Positive kernels for the spin-1 chain with XX couplings (2/3)^(r − 1), a transverse field and single-ion anisotropy

Each site n ∈ ℤ has a spin Sₙ of length 1 (ħ = 1), and

H = Σₙ Σᵣ J(r) (SˣₙSˣₙ₊ᵣ + SʸₙSʸₙ₊ᵣ) + Σₙ [−Sᶻₙ + (Sᶻₙ)²],

with J(r) = (2/3)^(r − 1) for every r ≥ 1. Bound the ground-state energy per site, e, with no cut-off on the range.

Bounds are rounded outwards (lower ones down, upper ones up), and each term of a lower bound is rounded down. Gaps and percentages come from the printed numbers.

For a block of ℓ adjacent spins with total spin T, let Q(ℓ) = (Tˣ)² + (Tʸ)² ≥ 0. Summed over positions, it holds each pair at distance r < ℓ with weight 2(ℓ − r), and each [(Sˣₙ)² + (Sʸₙ)²] with weight ℓ. Since J = 1, 2/3, 4/9, 8/27, 16/81, 32/243, … is convex, the numbers a(ℓ) = [J(ℓ − 1) − 2J(ℓ) + J(ℓ + 1)]/2 are positive: a(4) = 2/81, a(5) = 4/243, a(6) = 8/729, a(7) = 16/2187, …. Per site, the sum of a(ℓ)Q(ℓ) over ℓ ≥ 4 is ½G(0) [(Sˣₙ)² + (Sʸₙ)²] + Σᵣ G(r) [SˣₙSˣₙ₊ᵣ + SʸₙSʸₙ₊ᵣ], where G equals J for r ≥ 3 and continues inwards along a straight line, G(2) = 16/27, G(1) = 20/27 and G(0) = 8/9. G is called a positive kernel because this operator is nonnegative.

Taking that operator out of H leaves J − G = 7/27 at r = 1 and 2/27 at r = 2, the short-range terms, and the self-energy −(4/9) [(Sˣₙ)² + (Sʸₙ)²]. This is the sum of the translates of

K = (7/54) (Sˣ₁Sˣ₂ + Sʸ₁Sʸ₂ + Sˣ₂Sˣ₃ + Sʸ₂Sʸ₃) + (2/27) (Sˣ₁Sˣ₃ + Sʸ₁Sʸ₃) − (1/3) (Sᶻ₁ + Sᶻ₂ + Sᶻ₃) + (1/3) [(Sᶻ₁)² + (Sᶻ₂)² + (Sᶻ₃)²] − (4/27) [(Sˣ₁)² + (Sʸ₁)² + (Sˣ₂)² + (Sʸ₂)² + (Sˣ₃)² + (Sʸ₃)²],

and so at least K's lowest level per site. The lowest sectors of K begin at −0.9537 for total Sᶻ = 0 (7 states), −0.903 for 1 (6), −0.743 for 2 (3) and −4/9 for 3 (1). So e ≥ −0.9537.

A matrix-product state of bond dimension 24, with blocks of over 49 spins bounded piecewise by Cauchy–Schwarz, gives e ≤ −0.552. It has ⟨Q(4)⟩ = 2.59, ⟨Q(5)⟩ = 3.40, ⟨Q(6)⟩ = 3.55, ⟨Q(7)⟩ = 4.29 and ⟨Q(12)⟩ = 6.34. Its Σ a(ℓ)⟨Q(ℓ)⟩ over 4 ≤ ℓ ≤ 49 is 0.27, which is 67% of the gap from −0.552 down to −0.9537.

Using only blocks with ℓ ≥ 6 gives G(0), …, G(4) ≈ 0.5267, 0.4609, 0.3951, 0.3292, 0.2634, so J − G ≈ 0.5391, 0.2716, 0.1152, 0.0329. Sharing each remaining term unevenly among its copies on five spins gives

K = 0.095 (Sˣ₁Sˣ₂ + Sʸ₁Sʸ₂) + 0.17455 (Sˣ₂Sˣ₃ + Sʸ₂Sʸ₃) + 0.17455 (Sˣ₃Sˣ₄ + Sʸ₃Sʸ₄) + 0.095 (Sˣ₄Sˣ₅ + Sʸ₄Sʸ₅) + 0.075 (Sˣ₁Sˣ₃ + Sʸ₁Sʸ₃) + 0.1216 (Sˣ₂Sˣ₄ + Sʸ₂Sʸ₄) + 0.075 (Sˣ₃Sˣ₅ + Sʸ₃Sʸ₅) + 0.0576 (Sˣ₁Sˣ₄ + Sʸ₁Sʸ₄) + 0.0576 (Sˣ₂Sˣ₅ + Sʸ₂Sʸ₅) + 0.0329 (Sˣ₁Sˣ₅ + Sʸ₁Sʸ₅) − 0.06 Sᶻ₁ − 0.285 Sᶻ₂ − 0.31 Sᶻ₃ − 0.285 Sᶻ₄ − 0.06 Sᶻ₅ + 0.105 (Sᶻ₁)² + 0.265 (Sᶻ₂)² + 0.26 (Sᶻ₃)² + 0.265 (Sᶻ₄)² + 0.105 (Sᶻ₅)² + 0.04 [(Sˣ₁)² + (Sʸ₁)²] − 0.115 [(Sˣ₂)² + (Sʸ₂)²] − 0.1134 [(Sˣ₃)² + (Sʸ₃)²] − 0.115 [(Sˣ₄)² + (Sʸ₄)²] + 0.04 [(Sˣ₅)² + (Sʸ₅)²].

The lowest sectors of K begin at −0.724 for total Sᶻ = 0, −0.7324 for 1, −0.730 for 2 and −0.708 for 3. So e ≥ −0.7324 − 0.0002 (rounding of the couplings) = −0.7326.

Below, couplings that fit in a cluster are bounded by minimizing over density matrices with equal left and right marginals. The longer ones are each set to their least value, about −1.414 J(r), or absorbed in a kernel that equals J at those distances. It is the straight line, or an optimized one that may hold any squares of weighted sums of 25 adjacent spins. A gap is the distance to −0.552 as a fraction of that bound's depth below the infinite-temperature energy of 2/3.

spins | ΣJ beyond the cluster | bond by bond | gap | straight line | gap | optimized | gap | its time
3 | 1.3 | −2.678 | 174% | −0.949 | 33% | −0.835 | 23% | 0.1 s
4 | 0.89 | −2.036 | 122% | −0.812 | 21% | −0.737 | 15% | 0.2 s
5 | 0.59 | −1.513 | 79% | −0.725 | 14% | −0.674 | 10% | 0.7 s

Altogether −0.674 ≤ e ≤ −0.552. The lower bound comes from the table's optimized entry for five spins, by a separate certificate that is not printed. On five spins the optimized kernel leaves a gap of 0.122, 7.9 times smaller than the 0.961 from bounding far bonds one by one. The kernels there, and the uncertified means of SˣₙSˣₙ₊ᵣ + SʸₙSʸₙ₊ᵣ, are:

r | J | straight-line G | optimized G | mean with the optimized G | in the trial state
0 | – | 0.53 | 0.39 | – | –
1 | 1.0 | 0.46 | 0.35 | −0.721 | −0.820
2 | 0.67 | 0.40 | 0.30 | 0.340 | 0.503
3 | 0.44 | 0.33 | 0.27 | −0.280 | −0.440
4 | 0.30 | 0.26 | 0.24 | −0.002 | 0.365